A stack of four layers of electrons and holes

Fermions with the Coulomb interaction fill parallel planes, each with density 1/(πr_s²) and a neutralizing background in that plane, with no tunnelling. In Hartree units, we bound the ground-state energy per particle, ε, for d = 0.8, 2 and 5.

Layer | Height z | Charge | r_s | Flavours | Principal masses
1 | 0 | −1 | 2 | 2 | 1, 5
2 | d | 1 | 2 | 2 | 1, 5
3 | 2d | 1 | 1.5 | 2 | 5
4 | 3d | 1 | 1.5 | 4 | 1, 4

Bounds on ε are rounded outwards (lower ones down, upper ones up). Gaps and the trial's gain come from the printed numbers.

A layer with ν flavours has kinetic energy at least t = 1/(ν m r_s²), and its Fermi sea has the exchange energy −8/(3π√ν r_s), with m the masses' geometric mean and exchange reduced by the ellipse. From above, each layer is independently a sea, a polarized sea or a crystal (a polarized determinant of Gaussians on a triangular lattice). Let x be its share of the particles.

Layer | Share x | t | Exchange | Best state | Kinetic | Potential
1 | 9/50 | 0.05590 | −0.288 | polarized | 0.1118 | −0.4078
2 | 9/50 | 0.05590 | −0.288 | polarized | 0.1118 | −0.4078
3 | 16/50 | 0.04444 | −0.400 | crystal | 0.1276 | −0.6289
4 | 16/50 | 0.05556 | −0.275 | polarized | 0.2222 | −0.5493
So Σxt = 0.05212 and ε ≤ −0.371.

From below (Onsager, Lieb–Narnhofer), smear each charge of layer i, and its background, over a ball of radius Rᵢ, and let zᵢⱼ be the layers' distances. By Newton's theorem that can only lower repulsion, and leaves attraction alone if Rᵢ + Rⱼ ≤ zᵢⱼ. The smeared energy is positive, once the self-energies 3x/(5R) are added. A sheet's potential is −2πn|z|, so unsmearing the backgrounds costs xᵢ⟨|zᵢⱼ + h − h′| − zᵢⱼ⟩/r_s,j² for each ordered pair of layers, h and h′ being heights in their balls. Within a layer that's 18xR/(35r_s²). For hollow shells 3/5 and 18/35 become 1/2 and 2/3.

d = 0.8 | 1 | 2 | 3 | 4
R | 0.4 | 0.4 | 1.19 | 1.27
R/r_s | 0.20 | 0.20 | 0.79 | 0.85
self-energy | 0.27000 | 0.27000 | 0.16134 | 0.15118
own background | 0.00926 | 0.00926 | 0.08704 | 0.09289
Opposite charges about touch for 1–2 (0.4 + 0.4 ≤ 0.8) and 1–3 (0.4 + 1.19 ≤ 1.6). The overlap 3–4 (1.19 + 1.27 > 0.8) costs 0.03491 and 2–3 (0.4 + 1.19 > 0.8) costs 0.00482. The remaining overlap 2–4 costs less than 0.00001. So ε ≥ 0.05212 − 0.85252 − 0.19845 − 0.03974, which certifies −1.039.

d = 2 | 1 | 2 | 3 | 4
R | 1 | 1 | 1.54 | 1.55
R/r_s | 0.50 | 0.50 | 1.0 | 1.0
self-energy | 0.10800 | 0.10800 | 0.12468 | 0.12387
own background | 0.02314 | 0.02314 | 0.11264 | 0.11337
Opposite charges about touch for 1–2 (1 + 1 ≤ 2). The overlap 3–4 (1.54 + 1.55 > 2) costs 0.00224 and 2–3 (1 + 1.54 > 2) costs 0.00010. So ε ≥ 0.05212 − 0.46455 − 0.27229 − 0.00234, which certifies −0.688.

d = 5 | 1 | 2 | 3 | 4
R | 2.16 | 2.16 | 1.62 | 1.62
R/r_s | 1.1 | 1.1 | 1.1 | 1.1
self-energy | 0.05000 | 0.05000 | 0.11852 | 0.11852
own background | 0.04999 | 0.04999 | 0.11849 | 0.11849
No two layers' balls overlap. So ε ≥ 0.05212 − 0.33704 − 0.33696, which certifies −0.622.

ε ≥ | d = 0.8 | d = 2 | d = 5
equal shells | −1.298 (R = 0.4) | −0.698 (R = 1) | −0.655 (R = 1.42)
unequal shells | −0.979 | −0.683 | −0.649
unequal balls | −1.039 | −0.688 | −0.622
best gap/0.423, the trial's gain over Σxt | 144% | 74% | 59%